8 repelling beads joined by 9 springs into two beads bridged by strands of 1, 3 and 5 springs

Classical beads a to h move in three dimensions. Each of the springs ab, ad, bc, bh, cd, ce, ef, fg, gh has the energy r²/2, and each of the 28 pairs of beads adds 1/r, r being their distance. Springs can cross. Enclose the lowest energy E₀.

Bounds are rounded outwards (lower ones down, upper ones up), the best c down, and energies in other dimensions up. Gaps come from the printed bounds.

For any w > 0, 1/r ≥ m(w) − wr²/2 with m = (3/2)w^(1/3), and equality at w = 1/r³. Giving each pair a weight w leaves Σ m(w) plus a quadratic form in the positions, with the matrix Ω = L − L(w), where L is the springs' graph Laplacian and L(w) that of the weights. So Ω ⪰ 0 proves E₀ ≥ Σ m(w).

Equal weights. The degrees are 2, 3, 3, 2, 2, 2, 2, 2, and det(λ − L) = λ(λ − 2)(λ² − 4λ + 2)(λ⁴ − 12λ³ + 50λ² − 84λ + 46). Its lowest nonzero root, 0.5858, must cover the eigenvalue 8w of L(w), so w = 0.07322 (rounded down) and E₀ ≥ 17.57.

Paths. There are 9, 10, 7, 2 pairs at graph distances D = 1, 2, 3, 4. Try w = c/D³. By Cauchy–Schwarz a pair's r² is at most D times the sum of r² along a shortest path, so it loads each spring there by c/D², shared equally among such paths. The loads, divided by c, are
bh ce: 1 + 3/4 + (7/2)/9 + 1/16 = 2.2014
bc: 1 + 3/4 + (5/2)/9 + (2/3)/16 = 2.0694
ef gh: 1 + 2/4 + (5/2)/9 + 1/16 = 1.8403
ab cd: 1 + 2/4 + 2/9 + 1/16 = 1.7847
fg: 1 + 2/4 + (3/2)/9 + (2/3)/16 = 1.7083
ad: 1 + 1/4 + 1/9 + (2/3)/16 = 1.4028
Loads up to 1 keep Ω ⪰ 0, so c ≈ 0.4543. The unrounded c gives m ≈ 1.1531, 0.5765, 0.3844, 0.2883 and E₀ ≥ 19.41. Testing Ω directly allows c = 0.5696, for 20.93.

Free weights. E is convex in the Gram matrix of the beads, so its minimum in 7 dimensions is easy to find, and its unrounded distances give the best w, here rounded down.
pairs | D | r | w | m
ab cd | 1 | 1.250 | 0.512 | 1.2000
ad | 1 | 1.120 | 0.711 | 1.3388
bc | 1 | 1.320 | 0.435 | 1.1365
bh ce | 1 | 1.377 | 0.383 | 1.0893
ef gh | 1 | 1.258 | 0.502 | 1.1921
fg | 1 | 1.227 | 0.541 | 1.2222
ac bd | 2 | 1.744 | 0.188 | 0.8593
ah de | 2 | 2.593 | 0.0573 | 0.5783
be ch | 2 | 2.249 | 0.0879 | 0.6669
bg cf | 2 | 2.381 | 0.074 | 0.6298
eg fh | 2 | 2.127 | 0.103 | 0.7031
ae dh | 3 | 3.067 | 0.0346 | 0.4888
ag df | 3 | 3.627 | 0.0209 | 0.4132
bf cg | 3 | 2.700 | 0.0508 | 0.5555
eh | 3 | 2.397 | 0.0726 | 0.6258
af dg | 4 | 3.812 | 0.018 | 0.3931
Ω has the diagonal 0.458, 1.269, 1.269, 0.458, 0.76, 0.69, 0.69, 0.76, and exact elimination finds only the positive pivots 0.458, 0.750, 1.01, 0.08, 0.154, 0.009, 0.007. So E₀ ≥ 21.862. Weights of 14 digits (<0.01 s) give 21.873321, and with the best of 150 descents in 3D,
21.873321 ≤ E₀ ≤ 21.873322.

Relative to the upper bound, the gap is 20% with equal weights, 11% with paths, 4.3% with the best c and under 0.0001% with free weights. The relaxed optimum spans 2 dimensions (numerically), with Σx² = 14.8, 5.12 along its principal axes. In a ground state the form ½ Σ Ω_ij x_i·x_j of the 14-digit weights can't exceed their gap, 1×10⁻⁶. Past its lowest 3, the eigenvalues of that Ω exceed 0.46, so the squared distances from a plane sum to at most 5×10⁻⁶. In 1D the best found is 25.783.